Handy–Bessis bounds for the well x⁶ + 3x⁵ + 5x⁴ − x² − 0.5x

A particle on the whole line has H = ½p² + V, with V = x⁶ + 3x⁵ + 5x⁴ − x² − 0.5x and ħ = m = 1. Bound the lowest level, E₀.

Bounds, including derived ones, are rounded outwards (lower ones down, upper ones up). Widths come from the printed numbers.

The lowest state has no node, so μₜ = ∫xᵗψ dx are the moments of a positive measure. For a test function h, (H − E)h = R with
  R = −0.5h″ + (x⁶ + 3x⁵ + 5x⁴ − x² − 0.5x − E)h.
At E = E₀, ∫Rψ dx = 0. Taking h = xᵗ gives
  μₜ₊₆ + 3μₜ₊₅ + 5μₜ₊₄ − μₜ₊₂ − 0.5μₜ₊₁ − Eμₜ − 0.5t(t − 1)μₜ₋₂ = 0
With μ₀ = 1, in terms of E, μ₁, μ₂, μ₃, μ₄ and μ₅,
  μ₆ = E + 0.5μ₁ + μ₂ − 5μ₄ − 3μ₅
  μ₇ = −3E − 1.5μ₁ + Eμ₁ − 2.5μ₂ + μ₃ + 15μ₄ + 4μ₅
  μ₈ = 1 + 4E + 2μ₁ − 3Eμ₁ + 2.5μ₂ + Eμ₂ − 2.5μ₃ − 19μ₄ + 3μ₅
  μ₉ = −3 + 3E + 4.5μ₁ + 4Eμ₁ + 5μ₂ − 3Eμ₂ + 2.5μ₃ + Eμ₃ − 17.5μ₄ − 28μ₅

Their Hankel matrix must be positive. For instance,
  μ₄μ₆ − μ₅² = Eμ₄ + 0.5μ₁μ₄ + μ₂μ₄ − 5μ₄² − 3μ₄μ₅ − μ₅² ≥ 0
Where that fails, some h has R > 0, which the integral above forbids at E₀. At E = 0.5,
  h = x⁴ − 4x² − 0.4x + 5
  h″ = 12x² − 8
  R = x¹⁰ + 3x⁹ + x⁸ − 12.4x⁷ − 17.2x⁶ + 12.5x⁵ + 28.5x⁴ + 2.4x³ − 8.8x² − 2.3x + 1.5
R is positive, with minimum 0.089 at x ≈ 0.416. As h > 0 too, the local energy E + R/h exceeds E, and E₀ > 0.5 (Barta).
At E = 1.3,
  h = x⁶ − 8x⁴ − x³ + 22x² + 3x − 17.6
  h″ = 30x⁴ − 96x² − 6x + 44
  R = x¹² + 3x¹¹ − 3x¹⁰ − 25x⁹ − 22x⁸ + 63.5x⁷ + 108.1x⁶ − 32.8x⁵ − 114.1x⁴ − 12.7x³ + 35.5x² + 7.9x + 0.88
R is positive, with minimum 0.44 at x ≈ −0.113. Here h changes sign at x ≈ −1.31 and 1.03. Kept only where h < 0, so that hR < 0, the test function is a trial state of energy below E, so E₀ < 1.3.
The table has the best bounds found as more moments are used, each with an exactly checked h. Diagonalization guides the search for E. The interval's width is relative to the first excitation energy, E₁ − E₀ ≈ 2.68.

moments up to | matrix size | E₀ | width | seconds
x⁶ | 4 | ≥ −0.3 | — | 0.02
x⁸ | 5 | ≥ −0.3 | — | 0.02
x¹⁰ | 6 | ≥ 0.64 | — | 0.03
x¹² | 7 | [0.80, 1.20] | 0.15 | 0.05
x¹⁴ | 8 | [0.80, 1.13] | 0.12 | 0.05
x¹⁶ | 9 | [0.92, 1.09] | 0.063 | 0.06
x²⁰ | 11 | [0.978, 0.9941] | 0.0060 | 0.1
x²⁴ | 13 | [0.9885, 0.9916] | 0.0012 | 0.1
x²⁸ | 15 | [0.98922, 0.98965] | 1.6×10⁻⁴ | 0.2
x³² | 17 | [0.989377, 0.989438] | 2.3×10⁻⁵ | 0.2
x⁴⁰ | 21 | [0.9894204, 0.9894217] | 4.9×10⁻⁷ | 0.4

Any positive factor may multiply both the measure and the test function, which changes the recursion. With moments up to x¹⁴, and factors scaled to the diagonalized state's size:

factor | E₀ | width
exp(−0.5x²) | [0.89, 1.05] | 0.060
exp(−1.4x²) | [0.978, 1.037] | 0.022
exp(−3x²) | [0.970, 1.021] | 0.019
exp(−0.5x⁴) | ≤ 74.6 | —
exp(−1.3x⁴) | ≤ 1.030 | —
exp(−3x⁴) | ≤ 1.15 | —

With the factor exp(−3x²),
  R = −0.5h″ + 6xh′ + (x⁶ + 3x⁵ + 5x⁴ − 19x² − 0.5x + 3 − E)h
  μₜ₊₆ + 3μₜ₊₅ + 5μₜ₊₄ − 19μₜ₊₂ − 0.5μₜ₊₁ + [3(2t + 1) − E]μₜ − 0.5t(t − 1)μₜ₋₂ = 0
At E = 0.96,
  h = x⁸ − 3x⁷ + x⁶ − 2x⁵ + 7x⁴ − x³ + 8.6x² − 0.1x + 4.25
  h′ = 8x⁷ − 21x⁶ + 6x⁵ − 10x⁴ + 28x³ − 3x² + 17.2x − 0.1
  h″ = 56x⁶ − 126x⁵ + 30x⁴ − 40x³ + 84x² − 6x + 17.2
  R = x¹⁴ − 3x¹² − 14x¹¹ − 13x¹⁰ + 66.5x⁹ + 73.14x⁸ − 73.92x⁷ − 75.01x⁶ + 26.67x⁵ + 25.63x⁴ − 2.44x³ − 1.956x² + 0.071x + 0.07
R is positive, with minimum 0.025 at x ≈ −0.212. Also h > 0, so E₀ > 0.96.
At E = 1.03,
  h = x⁸ + 1.4x⁷ − 1.5x⁶ + 1.4x⁵ − 4x⁴ + 0.5x³ − 5.6x² + 0.02x − 2.83
  h′ = 8x⁷ + 9.8x⁶ − 9x⁵ + 7x⁴ − 16x³ + 1.5x² − 11.2x + 0.02
  h″ = 56x⁶ + 58.8x⁵ − 45x⁴ + 28x³ − 48x² + 3x − 11.2
  R = x¹⁴ + 4.4x¹³ + 7.7x¹² + 3.9x¹¹ − 26.3x¹⁰ − 31.6x⁹ + 53.67x⁸ + 21.428x⁷ − 40.425x⁶ − 0.532x⁵ + 10.62x⁴ − 1.595x³ − 0.472x² + 0.0744x + 0.0249
R is positive, with minimum 0.013 at x ≈ −0.144. Here h changes sign at x ≈ −2.53 and 1.42, so E₀ < 1.03.

moments up to | E₀ with this factor | width | seconds
x⁶ | ≥ −28.1 | — | 0.02
x⁸ | [−11.7, 3.3] | 5.6 | 0.04
x¹⁰ | [−3.0, 1.6] | 1.7 | 0.04
x¹² | [0.58, 1.13] | 0.21 | 0.04
x¹⁴ | [0.970, 1.021] | 0.019 | 0.05
x¹⁶ | [0.983, 1.001] | 0.0067 | 0.05
x²⁰ | [0.98893, 0.98979] | 3.2×10⁻⁴ | 0.09
x²⁴ | [0.989392, 0.989450] | 2.2×10⁻⁵ | 0.1
x²⁸ | [0.9894187, 0.9894233] | 1.7×10⁻⁶ | 0.2
x³² | [0.98942087, 0.98942125] | 1.4×10⁻⁷ | 0.3

E₀ is concave in the coefficient of x⁶ in V, with slope ⟨x⁶⟩. The same method gives E₀ ≥ 0.9732295 at 0.8 and E₀ ≥ 1.0039934 at 1.2. The chords to E₀ ≤ 0.98942125 at 1 put ⟨x⁶⟩ in [0.0728, 0.0810], and diagonalization gives 0.0765.

Perturbation theory about the oscillator 3.92x², whose lowest state is exp(−1.4x²), multiplies that state by 1 + h₁ + h₂ + …, with
  h₁ = (−31200x + 103671x² − 84000x³ − 173250x⁴ − 70560x⁵ − 19600x⁶)/329280
Its partial sums, of the terms as rounded, compare with the best bounds on E₀ as follows.

order | energy term | sum | (sum − nearer bound)/(E₁ − E₀)
0 and 1 | ≈ 1.0852 | 1.0852 | 0.036
2 | ≈ −0.3563 | 0.7289 | −0.097
3 | ≈ 1.8216 | 2.5505 | 0.58
4 | ≈ −15.4353 | −12.8848 | −5.2
5 | ≈ 184.6372 | 171.7524 | 64

Let E* be the lowest level for V = x⁶ + 3x⁵ + 2.5x⁴ − x² − 0.5x. With test functions exp(−3x²) h,
  R = −0.5h″ + 6xh′ + (x⁶ + 3x⁵ + 2.5x⁴ − 19x² − 0.5x + 3 − E)h
  μₜ₊₆ + 3μₜ₊₅ + 2.5μₜ₊₄ − 19μₜ₊₂ − 0.5μₜ₊₁ + [3(2t + 1) − E]μₜ − 0.5t(t − 1)μₜ₋₂ = 0
  μ₆ = −3 + E + 0.5μ₁ + 19μ₂ − 2.5μ₄ − 3μ₅
  μ₇ = 9 − 3E − 10.5μ₁ + Eμ₁ − 56.5μ₂ + 19μ₃ + 7.5μ₄ + 6.5μ₅
  μ₈ = −18.5 + 6.5E + 30.25μ₁ − 3Eμ₁ + 107μ₂ + Eμ₂ − 56.5μ₃ + 2.75μ₄ − 12μ₅
At E = 1.2,
  h = x⁶ + x⁵ − 3x⁴ − 4x² − 2
  h′ = 6x⁵ + 5x⁴ − 12x³ − 8x
  h″ = 30x⁴ + 20x³ − 36x² − 8
  R = x¹² + 4x¹¹ + 2.5x¹⁰ − 6.5x⁹ − 30.5x⁸ − 31.5x⁷ + 82.3x⁶ + 27.3x⁵ − 21.4x⁴ − 8x³ + 0.8x² + x + 0.4
R is positive, with minimum 0.18 at x ≈ −0.392. Here h changes sign at x ≈ −2.49 and 1.71, so E* < 1.2.
Moments up to x³² put E* in [0.44705, 0.44736], and E* − E₀ in [−0.542372, −0.542060].